Ground state of 4 logarithmic charges on the half-line x > −3 beside 2 fixed charges

4 classical unit charges move on the half-line x > −3, with the pair energy −ln|x − x′|. Each also has the energy U(x) = x − (1/2) ln|x + 3| − 2 ln|x|, from a uniform field, a charge 1/2 fixed at −3 and a charge 2 fixed at 0. Find the lowest energy E₀, and how many charges lie on each side of 0.

Bounds, including the cost of any other n, are rounded outwards (lower ones down, upper ones up). Gaps come from the printed bounds.

With the order fixed, and the number n of charges left of 0, every term is convex, so the energy lies above its tangent plane and a stationary point is that sector's minimum. Following Stieltjes, let y = Π(x − x_i). The force on x_i from the other mobile charges is y″/(2y′), and must equal U′ = 1 − (1/2)/(x + 3) − 2/x. So (x² + 3x)y″ + (−2x² − x + 12)y′ vanishes at all 4 zeros of y, and is a multiple of y. The leading power fixes the factor as −8x + λ, with λ still free.

Moving −8xy to the left leaves a tridiagonal eigenvalue problem for λ:
1 ↦ 8x
x ↦ 6x² − x + 12
x² ↦ 4x³ + 30x
x³ ↦ 2x⁴ + 3x³ + 54x²
x⁴ ↦ 8x⁴ + 84x³
The leading minors of λ minus this matrix, by the three-term recursion, are
λ
λ² + λ − 96
λ³ + λ² − 276λ
λ⁴ − 2λ³ − 495λ² + 612λ + 20736
λ⁵ − 10λ⁴ − 647λ³ + 4404λ² + 62208λ − 165888

The last has 5 real roots. Each gives a y with a different n, as isolating its zeros in interval arithmetic shows, so every sector is covered. Σx and E use the unrounded zeros.
λ | Σx | zeros | n | E, at least
−21.981 | 14.991 | 0.967, 2.319, 4.324, 7.38 | 0 | −4.0466
−9.193 | 8.596 | −2.775, 1.469, 3.435, 6.468 | 1 | −11.3632
2.406 | 2.797 | −2.861, −2.232, 2.413, 5.478 | 2 | −14.8864
13.509 | −2.754 | −2.898, −2.457, −1.641, 4.241 | 3 | −15.103630
25.259 | −8.63 | −2.92, −2.581, −1.979, −1.15 | 4 | −12.0262
Each sector attains its E, so −15.103630 ≤ E₀ ≤ −15.103629, with n = 3. Any other n costs at least 0.21 more. For n = 3, y ≈ x⁴ + 2.754x³ − 13.76x² − 55.78x − 49.55.

Cluster bounds, for comparison. Averaging over all subsets of m charges, E is 12/(m(m − 1)) times the mean energy of a subset in the weaker field tU, with t = (m − 1)/3. The same equation gives a subset's minimum. The last column is the gap per pair, relative to the unit coupling.
m | t | best positions | minimum | factor | lower bound | gap
2 | 1/3 | −2.769, 4.074 | −3.18548 | 6 | −19.113 | 67%
3 | 2/3 | −2.863, −2.001, 4.199 | −8.30965 | 2 | −16.620 | 25%